Consistent marginals for the spin-1 XXZ chain with a field along z

Each site n ∈ ℤ has a spin Sₙ of length 1 (ħ = 1), and

H = Σₙ [SˣₙSˣₙ₊₁ + SʸₙSʸₙ₊₁ + 2 SᶻₙSᶻₙ₊₁ − 2 Sᶻₙ].

Bound the ground-state energy per site, e, by requiring a cluster's density matrix to look translation invariant.

Gaps and percentages come from the printed, rounded numbers, unless stated otherwise.

On S₁S₂S₃, sharing each term equally among its copies gives

K = (1/2) (Sˣ₁Sˣ₂ + Sʸ₁Sʸ₂ + Sˣ₂Sˣ₃ + Sʸ₂Sʸ₃) + Sᶻ₁Sᶻ₂ + Sᶻ₂Sᶻ₃ − (2/3) (Sᶻ₁ + Sᶻ₂ + Sᶻ₃),

whose translates add up to H. The lowest sectors of K begin at −1.823 for total Sᶻ = 0 (7 states), −2.9261 for 1 (6) and −1.699 for 2 (3). The lowest is a root of 108λ³ + 432λ² + 297λ − 124. So e ≥ −2.927 (bounds are verified and rounded outwards). Averaged over translations, the true state has the same reduced density matrix (marginal) on S₁S₂ and S₂S₃, and minimizing ⟨K⟩ under that condition raises the bound to −2.237. To see what matters, each row below requires one more operator to have the same mean on all its copies in the cluster. Each was picked for its gain and simplicity, from up to 13 tried at that step. Any last rows that gained almost nothing are left out.

operator | copies' means in the previous optimal density matrix | e ≥ | part of the full gain so far | lost if only this row is dropped (from unrounded values)
Sᶻₙ | 0.92, −0.85, 0.92 | −2.302 | 91% | 1%
(Sᶻₙ)² | 0.877, 0.841, 0.877 | −2.296 | 91% | 3%
Sᶻₙ(Sᶻₙ₊₁)² | 0.021, −0.001 | −2.286 | 93% | 0.8%
(Sᶻₙ)²Sᶻₙ₊₁ | 0.003, 0.025 | −2.281 | 94% | 0.8%

The multipliers of these conditions add terms that cancel between translates. Rounded, they give the certificate

K′ = 0.5 (Sˣ₁Sˣ₂ + Sʸ₁Sʸ₂) + 0.5 (Sˣ₂Sˣ₃ + Sʸ₂Sʸ₃) + Sᶻ₁Sᶻ₂ + Sᶻ₂Sᶻ₃ − Sᶻ₁ − Sᶻ₃ + 0.64 (Sᶻ₁)² − 1.28 (Sᶻ₂)² + 0.64 (Sᶻ₃)² + 0.54 Sᶻ₁(Sᶻ₂)² − 0.54 Sᶻ₂(Sᶻ₃)² − 0.54 (Sᶻ₁)²Sᶻ₂ + 0.54 (Sᶻ₂)²Sᶻ₃.

On |1, −1, −1⟩, |0, 0, −1⟩, |0, −1, 0⟩, |−1, 1, −1⟩, |−1, 0, 0⟩, |−1, −1, 1⟩ the matrix is [[1.08, 0.5, 0, 0, 0, 0], [0.5, 1.64, 0.5, 0.5, 0, 0], [0, 0.5, −1.28, 0, 0.5, 0], [0, 0.5, 0, −2.16, 0.5, 0], [0, 0, 0.5, 0.5, 1.64, 0.5], [0, 0, 0, 0, 0.5, 1.08]]. The lowest sectors of K′ begin at −2.308 for total Sᶻ = −1, −2.239 for 0 and −2.263 for 1. So e ≥ −2.308. The last row's −2.281 uses the multipliers before rounding, and the full −2.237 uses all the conditions, in separate certificates.

Matrix-product states of bond dimension χ give e ≤ −2.168 (χ = 2), −2.1719 (χ = 4) and −2.1723 (χ = 8 to 32). The best product state found has −2.0000, so the correlation energy is about 0.1723. The table's three lower bounds impose no condition, equal means for the terms of H, and equal marginals. The gap from the third to −2.1723 is given relative to the correlation energy.

cluster | states | no condition | terms of H | marginals | gap | time
S₁S₂ | 9 | −2.733 | −2.733 | −2.733 | 325% | 0.04 s
S₁S₂S₃ | 27 | −2.927 | −2.302 | −2.237 | 38% | 0.06 s
S₁…S₄ | 81 | −2.285 | −2.227 | −2.209 | 21% | 0.1 s
S₁…S₅ | 243 | −2.617 | −2.207 | −2.1800 | 4.5% | 0.5 s

Hence −2.1800 ≤ e ≤ −2.1723. The lower bound comes from the marginals on S₁…S₅, by a separate certificate that is not printed. On S₁…S₅, operators outside H close 78% of the gap left at −2.207.

uncertified mean | optimum on 3 spins | on 5 | trial state
SˣₙSˣₙ₊₁ + SʸₙSʸₙ₊₁ | −0.549 | −0.393 | −0.357
SᶻₙSᶻₙ₊₁ | −0.826 | −0.893 | −0.908
Sᶻₙ | 0.018 | 0.0003 | 0.000
(Sᶻₙ)² | 0.897 | 0.931 | 0.940
Sᶻₙ(Sᶻₙ₊₁)² | 0.010 | 0.0001 | 0.000
(Sᶻₙ)²Sᶻₙ₊₁ | 0.010 | 0.0001 | 0.000

The optimum has entropy 1.09 bits on S₁S₂S₃ but 1.53 on S₁S₂, a drop that no translation-invariant state can have. On S₁…S₅ the drop is 0.36 bits.

With coefficient g on O = Sᶻₙ, equal marginals within S₁…S₅ and freshly optimized trial states with χ ≤ 16 give:

g | e ≥ | e ≤ | product state | gap | ⟨O⟩ at the optimum | in the trial state
−0.5 | −2.1798 | −2.1723 | −2.0000 | 4.4% | 0.000 | 0.000
−1 | −2.1799 | −2.1723 | −2.0000 | 4.4% | 0.00004 | 0.000
−2 | −2.1800 | −2.1723 | −2.0000 | 4.5% | 0.0003 | 0.000
−3 | −2.235 | −2.199 | −2.000 | 18% | 0.200 | 0.262
−4 | −2.621 | −2.590 | −2.333 | 12% | 0.504 | 0.507